Three lower bounds compared for a Coulomb-plus-quadratic potential in three dimensions

(a) A particle in three dimensions has H = −∇² + V with V = r²/10 − 4/r (ħ²/2m = 1). E₀ is its lowest energy with angular momentum ℓ = 1. Bound E₀ by a solvable potential, by a factorization and by Temple's inequality.
(b) As in (a), with V = r²/10 − 16/r.

Bounds are rounded outwards (lower ones down, upper ones up), and energy variances are rounded up. Gaps, percentages and ratios of misses come from the rounded numbers as printed.

(a) Writing ψ = rYf(r), with Y a spherical harmonic, makes f a radial function in 5 dimensions, with ∇²f = f″ + 4f′/r and weight r⁴.

The Coulomb potential V₀ = −5/r has levels eₙ = −25/(4(n + 2)²). Since
  r(V − V₀ − 7/8) = r³/10 − 7r/8 + 1 = (r − 5/3)²(r/10 + 23/96) + (3/32)(r − 17/9)² ≥ 0
min–max gives E₀ ≥ −25/16 + 7/8 = −11/16.

For real W(r), integrating ‖f′ + Wf‖² by parts gives H = A†A + U, with A = d/dr + W and U = V + div W − W², where div W = W′ + 4W/r (it is enough to treat f that vanish near r = 0). As A†A ≥ 0, E₀ ≥ inf U, and a number lies under U if the difference can be written with no negative term. With W = kr + b + a/r, U = (1/10 − k²)r² − 2bkr − 2ak − b² + 5k + (−2ab + 4b − 4)/r + (3a − a²)/r², and inf U is largest near a = 0.0688, b = 0.863 and k = 0.206. For W = r/5 + 87/100 + 7/(100r),
  div W = 1 + 87/(25r) + 21/(100r²) and W² = r²/25 + 87r/250 + 7849/10000 + 609/(5000r) + 49/(10000r²)
  U = 3r²/50 − 87r/250 + 2151/10000 − 3209/(5000r) + 2051/(10000r²)
  r²(U + 511/1000) = 3r⁴/50 − 87r³/250 + 7261r²/10000 − 3209r/5000 + 2051/10000 = (3/50)(r² − 29r/10 + 11/6)² + (3/2000)(r − 19/15)² + 77/75000 ≥ 0
so E₀ ≥ −511/1000 = −0.511.

Let E₁ be the next level in this sector. The Coulomb potential V₀ = −8/r has levels eₙ = −16/(n + 2)². Since
  r(V − V₀ − 11/5) = r³/10 − 11r/5 + 4 = (r − 8/3)²(r/10 + 119/240) + (3/80)(r − 32/9)² ≥ 0
min–max gives E₁ ≥ −16/9 + 11/5 = 19/45 > 2/5. If E₁ ≥ ρ, then (H − E₀)(H − ρ) ≥ 0, so a state of mean energy η < ρ and variance σ² gives Temple's bounds η − σ²/(ρ − η) ≤ E₀ ≤ η.

For f = φ = e^(−5r/4), (H + 25/16)f = (r²/10 + 1/r)φ. Averaging over the normalized φ², ⟨rⁿ⁺¹⟩/⟨rⁿ⟩ = 2(n + 5)/5, so ⟨1/r²⟩ = 25/48, ⟨1/r⟩ = 5/8, ⟨r⟩ = 2, ⟨r²⟩ = 24/5 and ⟨r⁴⟩ = 5376/125. Then
  (f, (H + 25/16)f) = ⟨r²/10 + 1/r⟩ = 12/25 + 5/8 = 221/200
  ‖(H + 25/16)f‖² = ⟨r⁴/100 + r/5 + 1/r²⟩ = 1344/3125 + 2/5 + 25/48 = 202637/150000
so η = −25/16 + 221/200 = −183/400 and σ² = 202637/150000 − (221/200)² < 0.13. Thus E₀ ≥ −183/400 − 0.13/(2/5 + 183/400) > −0.610.

So −0.511 ≤ E₀ ≤ −0.457, a gap of 3.2% of the kinetic energy (1.69). Numerically (uncertified) E₀ ≈ −0.4974. On the same scale the lower bounds −0.688, −0.511 and −0.610 miss it by 11%, 0.80% and 6.7%, and the upper by 2.4%. Here the factorization comes 0.1126/0.0136 ≈ 8.3 times closer than Temple's inequality.

(b) The Coulomb potential V₀ = −401/(25r) has levels eₙ = −160801/(2500(n + 2)²). Since
  r(V − V₀ − 1/10) = r³/10 − r/10 + 1/25 = (r − 1/2)²(r/10 + 3/80) + (1/16)(r − 7/10)² ≥ 0
min–max gives E₀ ≥ −160801/10000 + 1/10 = −159801/10000.

With W = br + a, U = (1/10 − b²)r² − 2abr + 5b − a² + (4a − 16)/r, and inf U is largest near a = 4.00 and b = 0.0156. For W = r/60 + 4,
  div W = 1/12 + 16/r and W² = r²/3600 + 2r/15 + 16
  U = 359r²/3600 − 2r/15 − 191/12
  U + 7981/500 = 359r²/3600 − 2r/15 + 17/375 = (5/51)(r − 17/25)² + 103r²/61200 ≥ 0
so E₀ ≥ −7981/500 = −15.962.

The Coulomb potential V₀ = −16/r has levels eₙ = −64/(n + 2)². Since
  V − V₀ = r²/10 ≥ 0
min–max gives E₁ ≥ −64/9.

For f = φ = e^(−4r), (H + 16)f = (r²/10)φ. Averaging over the normalized φ², ⟨rⁿ⁺¹⟩/⟨rⁿ⟩ = (n + 5)/8, so ⟨r²⟩ = 15/32 and ⟨r⁴⟩ = 105/256. Then
  (f, (H + 16)f) = ⟨r²/10⟩ = 3/64
  ‖(H + 16)f‖² = ⟨r⁴/100⟩ = 21/5120
so η = −16 + 3/64 = −1021/64 and σ² = 21/5120 − (3/64)² = 39/20480. Thus E₀ ≥ −1021/64 − (39/20480)/(−64/9 + 1021/64) > −15.953341.

So −15.953341 ≤ E₀ ≤ −15.953125, a gap of 0.0013% of the kinetic energy (16.1). Numerically (uncertified) E₀ ≈ −15.9533234. On the same scale the lower bounds −15.980100, −15.962000 and −15.953341 miss it by 0.17%, 0.054% and 0.00011%, and the upper by 0.0012%. Here Temple's inequality comes 0.0086766/0.0000176 ≈ 493 times closer than the factorization.